A massless particle in a potential that changes its power: local-energy bounds for a nonlocal operator

In the continuum in three dimensions (ħ = c = 1), H = |p| + V(r), where |p| = √(−∇²) and V = 30r²/(1 + r). Bound the lowest level E for ℓ = 0, ℓ = 1 and ℓ = 3. Gaps are relative to the kinetic energy.

Bounds are rounded outwards (lower ones down, upper ones up). Gaps come from the printed numbers.

Dividing out r^ℓ turns each sector into the radial problem in D = 3 + 2ℓ dimensions. The kernel of |p| is negative off the diagonal, so Barta's inequality survives: E ≥ inf L, with L = V + (|p|ψ)/ψ, for any positive ψ. Take ψ = z^h Q(z), with z = a²/(a² + r²), h = (D + 1)/2 and a polynomial Q. Since z^h is the Poisson kernel, |p| acts on it by a derivative in a, and further derivatives give |p|z^(h+j) = z^h Tⱼ(z)/a, with T₀ = 2hz − 1 and Tⱼ₊₁ = Tⱼ + [Tⱼ/2 − (1 − z)(hTⱼ + zTⱼ′)]/(h + j). For each number of terms, a is chosen anew and linear programs choose Q, which is rounded to integers, and interval arithmetic proves each infimum. The tables show L at a few radii, the Ritz upper bound from the same functions, and the gap between the two bounds.

For ℓ = 0, D = 3, and the recursion starts with T₀ = −1 + 4z, T₁ = −1/4 − 2z + 6z², T₂ = −1/8 − z/2 − 3z² + 8z³ and T₃ = −5/64 − z/4 − 3z²/4 − 4z³ + 10z⁴.
- a = 0.5 and Q = 1 give L = V + (−2 + 8z) ≥ 5.89, tightest at r ≈ 0.22. This ψ has ⟨|p|⟩ = 3 and ⟨V⟩ ≈ 4.3764.
- a = 0.6 and Q = 1 + 3141z give L = V + (−15725 − 125560z + 376920z²)/(12Q) ≥ 6.19, tightest at r ≈ 0.24.
- a = 0.5 and Q = 1 + 3011z − 1459z² give L = V + (−4571 − 42308z + 179544z² − 93376z³)/(4Q) ≥ 6.32, tightest at r ≈ 0 and 0.33.
- a = 0.8 and Q = 1 + 743z − 3378z² + 6606z³ give L = V + (−44895 − 231120z + 1542000z² − 8551680z³ + 10569600z⁴)/(128Q) ≥ 6.459, tightest at r ≈ 0 and 0.52.
- a = 0.6 and Q = 303 − 2787z + 10644z² − 8118z³ + 1348z⁴ + 531z⁵ give L ≥ 6.4912, tightest at r ≈ 0, 0.22 and 0.45.
terms | L(0.06) | L(0.2) | L(0.4) | L(0.8) | L(2) | lower | upper | gap | lower bound's time
1 | 5.99 | 5.90 | 6.31 | 10.91 | 38.47 | 5.89 | 7.377 | 36% | 6 ms
2 | 6.25 | 6.20 | 6.42 | 9.78 | 32.47 | 6.19 | 6.530 | 8.3% | 0.2 s
3 | 6.35 | 6.38 | 6.37 | 9.18 | 30.67 | 6.32 | 6.505 | 4.5% | 0.2 s
4 | 6.472 | 6.509 | 6.475 | 6.618 | 30.87 | 6.459 | 6.4948 | 0.87% | 0.4 s
6 | 6.4944 | 6.4914 | 6.4918 | 6.4991 | 35.68 | 6.4912 | 6.49476 | 0.087% | 0.5 s
With up to eight terms Ritz reaches 6.49474, which leaves a gap of 0.086% of the kinetic energy, itself about 4.10.

For ℓ = 1, D = 5, and the recursion starts with T₀ = −1 + 6z, T₁ = −1/6 − 2z + 8z², T₂ = −1/16 − 3z/8 − 3z² + 10z³ and T₃ = −1/32 − 3z/20 − 3z²/5 − 4z³ + 12z⁴.
- a = 0.5 and Q = 1 give L = V + (−2 + 12z) ≥ 8.74, tightest at r ≈ 0.39. This ψ has ⟨|p|⟩ = 5 and ⟨V⟩ ≈ 4.6183.
- a = 0.6 and Q = 1 + 3563z give L = V + (−17845 − 213600z + 855120z²)/(18Q) ≥ 8.92, tightest at r ≈ 0.40.
- a = 0.8 and Q = 7 − 28z + 34z² give L = V + (−535 + 10230z − 39120z² + 40800z³)/(96Q) ≥ 9.11, tightest at r ≈ 0 and 0.57.
- a = 0.8 and Q = 3 − 14z + 15z² + 16z³ give L = V + (−505 + 9114z − 39984z² + 20640z³ + 46080z⁴)/(192Q) ≥ 9.204, tightest at r ≈ 0 and 0.42.
- a = 0.6 and Q = 199 − 2044z + 7982z² − 10205z³ + 5801z⁴ − 1252z⁵ give L ≥ 9.2214, tightest at r ≈ 0.27, 0.49 and 0.83.
terms | L(0.08) | L(0.2) | L(0.4) | L(1) | L(2) | lower | upper | gap | lower bound's time
1 | 9.88 | 9.34 | 8.75 | 15.40 | 38.71 | 8.74 | 9.619 | 15% | 9 ms
2 | 9.66 | 9.36 | 8.92 | 14.15 | 34.42 | 8.92 | 9.244 | 5.6% | 0.2 s
3 | 9.14 | 9.18 | 9.16 | 14.37 | 40.66 | 9.11 | 9.245 | 2.3% | 0.3 s
4 | 9.221 | 9.238 | 9.205 | 9.992 | 40.23 | 9.204 | 9.2257 | 0.37% | 0.4 s
6 | 9.2279 | 9.2236 | 9.2225 | 9.537 | 39.38 | 9.2214 | 9.22532 | 0.068% | 0.5 s
With up to eight terms Ritz reaches 9.22522, which leaves a gap of 0.066% of the kinetic energy, itself about 5.79.

For ℓ = 3, D = 9, and the recursion starts with T₀ = −1 + 10z, T₁ = −1/10 − 2z + 12z², T₂ = −1/40 − z/4 − 3z² + 14z³ and T₃ = −1/112 − z/14 − 3z²/7 − 4z³ + 16z⁴.
- a = 0.6 and Q = 1 give L = V + (−5 + 50z)/3 ≥ 13.16, tightest at r ≈ 0.49. This ψ has ⟨|p|⟩ = 15/2 and ⟨V⟩ ≈ 6.4384.
- a = 0.8 and Q = 2 − 15z + 31z² give L = V + (−51 + 1690z − 10920z² + 17360z³)/(32Q) ≥ 13.507, tightest at r ≈ 0.52.
- a = 0.8 and Q = 42 − 250z + 459z² − 157z³ give L = V + (−15161 + 457220z − 2413440z² + 3950240z³ − 1406720z⁴)/(448Q) ≥ 13.58, tightest at r ≈ 0.51.
- a = 0.8 and Q = 1 + 6264z − 43374z² + 106237z³ − 89561z⁴ + 26670z⁵ give L ≥ 13.5982, tightest at r ≈ 0.47 and 0.81.
- With two terms the search removed under 15% of the error, so no bound is listed.
terms | L(0.1) | L(0.3) | L(0.6) | L(1.2) | L(3) | lower | upper | gap | lower bound's time
1 | 14.82 | 13.74 | 13.42 | 21.30 | 66.47 | 13.16 | 13.939 | 9.2% | 8 ms
3 | 14.009 | 13.751 | 13.546 | 13.853 | 68.00 | 13.507 | 13.6076 | 1.2% | 0.4 s
4 | 13.618 | 13.634 | 13.593 | 19.352 | 67.96 | 13.58 | 13.6076 | 0.33% | 0.3 s
6 | 13.6121 | 13.6060 | 13.6019 | 17.997 | 66.70 | 13.5982 | 13.60509 | 0.081% | 0.5 s
With up to eight terms Ritz reaches 13.60504, which leaves a gap of 0.081% of the kinetic energy, itself about 8.46.

The step from ℓ = 0 to ℓ = 1 is between 2.7266 and 2.7341.